Sharing the kinetic energy among the terms of the potential 2 ln r + r²

In the continuum in three dimensions, H = −∇² + V(r) (ħ = 1, mass ½), with V(r) = 2 ln r + r². Bound the lowest level E for ℓ = 1, ℓ = 3 and ℓ = 5 by splitting H into two one-term problems. Errors, in brackets, are relative to the kinetic energy.

Bounds are rounded outwards (lower ones down, upper ones up), and the scaled levels ε are rounded down. Errors come from the printed numbers.

Give each term a share x of T = −∇². The lowest level of a sum is at least the sum of the lowest levels, which by scaling are 2[ε − ½ ln(2/x)] for 2 ln r and √x ε for r². Each ε is the level for coefficients of unit size. It depends on λ, where the centrifugal term is (λ² − ¼)/r². For r², ε = 2 + 2λ. Validated node counts bound ε from below in the other cases. The best shares make ⟨T⟩ equal in the pieces' own ground states. Next, λ²/r² can have its own shares y, so that a piece's kinetic part is proportional to x(−d²/dr² − 1/(4r²)) + yλ²/r², and its own λ is λ√(y/x). The best y make the pieces agree on ⟨1/r²⟩ too. Moments are uncertified, as is a piece's slack, which is its energy in the true state minus its lowest level. Errors are measured from the middle of the true level's interval.

For ℓ = 1, λ = 1.5, and the true level has 5.595290 < E < 5.595291, ⟨T⟩ ≈ 3.05 and ⟨1/r²⟩ ≈ 0.845. With ε = 1.64114 and 5, equal shares give 1.896 + 3.536, or E ≥ 5.43 (5.4%), and ⟨T⟩ ≈ 2.00 and 3.54. Shares 0.328 and 0.672 give 1.4744 + 4.0988, or E ≥ 5.573 (0.73%), with ⟨T⟩ ≈ 3.05 and 3.05, and ⟨1/r²⟩ ≈ 0.916 and 0.813. With both kinds of share:
term | x | y | own λ | ε | level | ⟨1/r²⟩ | share of slack
2 ln r | 0.24 | 0.38 | 1.8875 | 1.80208 | 1.48390 | 0.847 | 76%
r² | 0.76 | 0.62 | 1.3548 | 4.70963 | 4.10576 | 0.847 | 24%
This sums to E ≥ 5.5896 (0.19%), so y removes 74% of the error. The radial function r exp(−½(r/b)²) has ⟨H⟩ ≈ 2.5/b² + 0.703157 + 2 ln b + 2.5b². At b = 0.905 that is 3.05241 + 0.50352 + 2.04756, so E ≤ 5.6035 (0.27%). The radial function r exp(−½(r/b)^1.8) has ⟨H⟩ ≈ 1.974843/b² + 0.923315 + 2 ln b + 3.176663b². At b = 0.804 that is 3.055065 + 0.487003 + 2.053446, so E ≤ 5.59552 (0.0075%).

For ℓ = 3, λ = 3.5, and the true level has 10.3305767 < E < 10.3305768, ⟨T⟩ ≈ 5.03 and ⟨1/r²⟩ ≈ 0.323. With ε = 2.28414 and 9, equal shares give 3.182 + 6.364, or E ≥ 9.54 (16%), and ⟨T⟩ ≈ 2.00 and 6.36. Shares 0.199 and 0.801 give 2.2607 + 8.0549, or E ≥ 10.315 (0.31%), with ⟨T⟩ ≈ 5.03 and 5.03, and ⟨1/r²⟩ ≈ 0.341 and 0.319. With both kinds of share:
term | x | y | own λ | ε | level | ⟨1/r²⟩
2 ln r | 0.12 | 0.219 | 4.7282 | 2.53997 | 2.26653 | 0.324
r² | 0.88 | 0.781 | 3.2973 | 8.5945 | 8.06236 | 0.323
This sums to E ≥ 10.3288 (0.035%), so y removes 89% of the error. The radial function r³ exp(−½(r/b)^1.9) has ⟨H⟩ ≈ 3.91895925/b² + 1.5222288 + 2 ln b + 5.169914b². At b = 0.883 that is 5.0263108 + 1.2733686 + 4.0309251, so E ≤ 10.330605 (0.00056%).

For ℓ = 5, λ = 5.5, and the true level has 14.753082 < E < 14.753083, ⟨T⟩ ≈ 7.02 and ⟨1/r²⟩ ≈ 0.198. With ε = 2.67263 and 13, equal shares give 3.959 + 9.192, or E ≥ 13.15 (23%), and ⟨T⟩ ≈ 2.00 and 9.19. Shares 0.142 and 0.858 give 2.7002 + 12.0417, or E ≥ 14.741 (0.17%), with ⟨T⟩ ≈ 7.04 and 7.02, and ⟨1/r²⟩ ≈ 0.206 and 0.196. With both kinds of share:
term | x | y | own λ | ε | level | ⟨1/r²⟩
2 ln r | 0.083 | 0.153 | 7.4674 | 2.9478 | 2.713538 | 0.197
r² | 0.917 | 0.847 | 5.2859 | 12.5718 | 12.038770 | 0.198
This sums to E ≥ 14.75230 (0.011%), so y removes 94% of the error. The radial function r⁵ exp(−½(r/b)^1.9) has ⟨H⟩ ≈ 5.5607304/b² + 1.94551814 + 2 ln b + 7.600785b². At b = 0.89 that is 7.020238 + 1.712451 + 6.020582, so E ≤ 14.75328 (0.0028%).